Inner projections for two charged anyons with statistics parameter 2/5 in a trap

Two anyons in a plane gain the phase exp(iπα), α = 2/5, on exchange, and their wavefunction vanishes at contact. They have H = ½(p₁² + p₂² + r₁² + r₂²) + V in oscillator units, with V = 3/r at distance r. E is the lowest level with relative angular momentum −2 + α and an unexcited centre of mass.

Bounds are rounded outwards (lower ones down, upper ones up). Gaps come from the printed numbers.

Write the state as f(r) times the free r^(8/5) exp(−r²/4). On f, H = 18/5 + K + V, and means ⟨…⟩ have the weight r^(21/5) exp(−r²/2). Here Krᵏ = k rᵏ − k(k + 16/5) rᵏ⁻², so Kr = −(21/5)/r + r and Kr² = −52/5 + 2r². Its levels are 0, 2, 4, … ⟨Krᵏ⟩ = 0 and ⟨r⟩ = μ = √2 Γ(31/10)/Γ(13/5) ≈ 2.173930 give ⟨r⁻¹⟩ = (5/21)μ, ⟨r²⟩ = 26/5, ⟨r³⟩ = (31/5)μ, ⟨r⁴⟩ = 936/25 and ⟨r⁵⟩ = (1271/25)μ.

Schwarz's inequality gives V ≥ |g⟩⟨g|/⟨g²/V⟩ for any g. Choosing g = (K − ε)f makes this weaker repulsion solvable: it lifts as many of K's levels above ε as the quadratic form G = ⟨fg⟩ + ⟨g²/V⟩ has negative directions. Try f = 1 + (5/7)r, with Kf = −3/r + (5/7)r and 1/V = r/3:
⟨f²⟩ = ⟨1 + (10/7)r + (25/49)r²⟩ = 1 + (10/7)μ + 130/49 = 179/49 + (10/7)μ
⟨f Kf⟩ = ⟨−3/r − 15/7 + (5/7)r + (25/49)r²⟩ = −(5/7)μ − 15/7 + (5/7)μ + 130/49 = 25/49
⟨rf²⟩ = ⟨r + (10/7)r² + (25/49)r³⟩ = μ + 52/7 + (155/49)μ = 52/7 + (204/49)μ
⟨rf Kf⟩ = ⟨−3 − (15/7)r + (5/7)r² + (25/49)r³⟩ = −3 − (15/7)μ + 26/7 + (155/49)μ = 5/7 + (50/49)μ
⟨r(Kf)²⟩ = ⟨9/r − (30/7)r + (25/49)r³⟩ = (15/7)μ − (30/7)μ + (155/49)μ = (50/49)μ.
So G ≈ 1.2496 − 8.7137ε + 5.4931ε², negative from 0.159 to 1.427. Hence E − 18/5 ≥ 1.426. This f has the exact cusp, so (K + V)f = 15/7 + (5/7)r, with mean 1.43167 and variance 0.00692. Temple's bound with the free level 2 is 1.419.

At ε = 1.428, one level must be lifted:
f = 1 + 0.77r + 0.048r²
g = −3.234/r − 1.9272 − 0.32956r + 0.027456r²
⟨fg⟩ ≈ ⟨−3.234/r − 4.4174 − 1.9687r − 0.31881r² + 0.0053222r³ + 0.0013179r⁴⟩ ≈ −11.9079
⟨g²/V⟩ ≈ ⟨3.4863/r + 4.155 + 1.9486r + 0.36422r² + 0.0009278r³ − 0.0060323r⁴ + 0.00025128r⁵⟩ ≈ 11.9040.
G ≈ −0.0039 < 0, so E − 18/5 ≥ 1.428. Bazley's projection on 1, 2, 4, 8 and 16 of K's eigenfunctions gives 1.379, 1.417, 1.4255, 1.42773 and 1.42827.

Building f from the first n of 1, r, r², …, with Rayleigh–Ritz in the same, encloses E − 18/5. Gaps are relative to V's shift of this level, about 1.43.
n | lower | upper | gap | time
2 | 1.4276 | 1.4290 | 0.098% | 8 ms
3 | 1.4284407 | 1.4284485 | 0.00055% | 8 ms
4 | 1.42844660 | 1.42844677 | 1.2×10⁻⁵% | 10 ms
6 | 1.42844673898 | 1.42844673925 | 1.9×10⁻⁸% | 10 ms
So 5.02844673898 ≤ E ≤ 5.02844673925.